A moment bootstrap for the Hubbard model on the square lattice at n = 4/5

Spin-½ electrons move on an infinite two-dimensional lattice. The bond vectors, in the lattice basis, are (1,0), (0,1). Each site has four bonds.

  H = −Σ_bonds t T_ij + Σ_sites U d_i,

with T_ij = Σ_σ (c†_iσ c_jσ + h.c.), n_i = n_i↑ + n_i↓ and d_i = n_i↑ n_i↓. Here t = 1 and U = 2. There are n = 4/5 electrons per site, and e is the ground-state energy per site. Which families of operators raise the lower bound on e most?

Bounds on e are rounded outwards (lower ones down, upper ones up). Gaps and percentages come from the rounded bounds.

For any operators O_a, the matrix ⟨O_a† O_b⟩ is positive semidefinite. The expectation values (moments) of a ground state averaged over the symmetries of H obey this. So the least energy of all symmetric moments that do, and that have the given density, is a lower bound, which a sum of squares certifies. Sites are named by position, so 10 is the site at (1,0). The equation of motion
  [c↑(11), H] = −[c↑(01) + c↑(10) + c↑(12) + c↑(21)] + 2 n↓(11) c↑(11)
suggests which O to try.

Positive density matrices on single bonds, kept throughout, give e ≥ −2.9187. At that optimum the amplitudes g = ⟨c†_i↑ c_j↑⟩ around a site have Σg² = 4 × 0.3977² ≈ 0.633, above Pauli's limit ⟨n↑⟩(1 − ⟨n↑⟩) = 0.400 × 0.600 ≈ 0.240. Operators are taken from windows: those of radius 0 to 2, counted in bonds, around the sites 00 01 02 10 11 hold 5, 14 and 27 sites. Taking as O every c_i and c†_i in the largest window gives −1.6294. That optimum has Σg² = 4 × 0.206² ≈ 0.170. The site is empty, spin up, spin down or doubly occupied with probabilities 0.2097, 0.3903, 0.3903 and 0.0097, for which Cauchy–Schwarz allows 0.3903(√0.2097 + √0.0097)² ≈ 0.121, so no state has these moments. Adding b_iσ = (2n_i,−σ − 1)c_iσ gives −1.4104. With windows of radius 0, 1 and 2 this bound is −1.7652, −1.4547 and −1.4104.

Upper bounds come from trial states. Uncorrelated sites, filled at random so as to minimize just the on-site terms, have energy 0. A Hartree–Fock state with no appreciable local spins and about equal densities on all sites gives e ≤ −1.2629. Separate strips holding 7/8 of the bonds, in matrix-product states of bond dimension 50, give e ≤ −1.1120. A gap is the distance from a lower bound to −1.2629, relative to the energy 1.2629 gained over the uncorrelated sites.

Each round now tries every remaining family and keeps the best. One-site operators fill the window of radius 2, and the others that of radius 1, which has 19 bonds. Here a pair i, j is a bond; l is two bonds from i; ñ_i = n_i − 1; S is the spin. Adjoints and all spin components are included. The 4-site ρ is the density matrix of the sites 00 01 10 11. Trials above a size limit were skipped. Each entry is the rise of the rounded lower bound, in percent of the distance 0.1475 from −1.4104 to the upper bound, and 0 stands for anything under 0.05.
family | new moments at first | round 1 | round 2 | round 3 | round 4
{n_i, n_i², S_i, c†_i c_j} | 194 | 0 | 0 | 0 | 0
{c_i c_i, c_i c_j} | 72 | 0 | 0 | 0 | 0
ñ_i c_j | 133 | 2.6 | 1.2 | 0.5 | not tried
S_i c_j | 181 | 8.8 | 5.3 | kept | kept
c†_i c_j c_j | 133 | 0.5 | 0.2 | 0.2 | not tried
S_i b_j | 181 | 0.6 | 1.9 | 2.5 | kept
c†_i c_l | 157 | 0 | 0 | 0 | 0
S_i c_l | 378 | 10.4 | kept | kept | kept
4-site ρ | 162 | 0.6 | 0.1 | 0.1 | 0.3
Once S_i c_l is in, the gain from S_i b_j grows from 0.6% to 1.9%.

In the ladder each row adds to those above it. The last columns are some uncertified means at one optimum. Sums and limits use their unrounded values.
added | moments | largest matrix | seconds for this solve alone | lower bound | gap | d_i | T_ij | S_i·S_j | Σg² | its Cauchy–Schwarz limit
bonds only | 10 | 4 | <0.1 | −2.9187 | 131% | 0.131 | 1.591 | −0.253 | 0.633 | 0.236
c_i | 27 | 27 | <0.1 | −1.6294 | 29% | 0.010 | 0.824 | −0.435 | 0.170 | 0.121
b_i | 61 | 54 | <0.1 | −1.4104 | 12% | 0.085 | 0.791 | −0.198 | 0.156 | 0.215
S_i c_l | 439 | 110 | 0.7 | −1.3951 | 10% | 0.098 | 0.796 | −0.210 | 0.158 | 0.223
S_i c_j | 847 | 148 | 3 | −1.3873 | 9.9% | 0.105 | 0.799 | −0.087 | 0.160 | 0.227
S_i b_j | 1415 | 186 | 15 | −1.3836 | 9.6% | 0.108 | 0.800 | −0.088 | 0.160 | 0.228
4-site ρ | 1550 | 186 | 15 | −1.3832 | 9.5% | 0.108 | 0.800 | −0.087 | 0.160 | 0.228
A spin with four neighbours has Σ_j S_i·S_j ≥ −1.5. In the row 'c_i', a site holds a spin with probability 0.781, which allows −1.172, yet the sum is −1.742. The later rows respect this to 0.01.

From the bound −1.3832 after round 4, leaving out c_i costs 0.2714; b_i costs 0.0957; S_i c_l costs 0.0120; S_i c_j costs 0.0090; S_i b_j costs 0.0039; 4-site ρ costs 0.0004.

The gap 0.1203 of the best bound splits among the terms of H by the difference of their uncertified means:
term | coefficient per site | mean in the bound | in the best trial state | part of the gap
d_i | 2 | 0.1084 | 0.1600 | 0.103
T_ij | −2 | 0.8000 | 0.7915 | 0.017

Result: −1.3832 ≤ e ≤ −1.2629, a gap of 9.5%.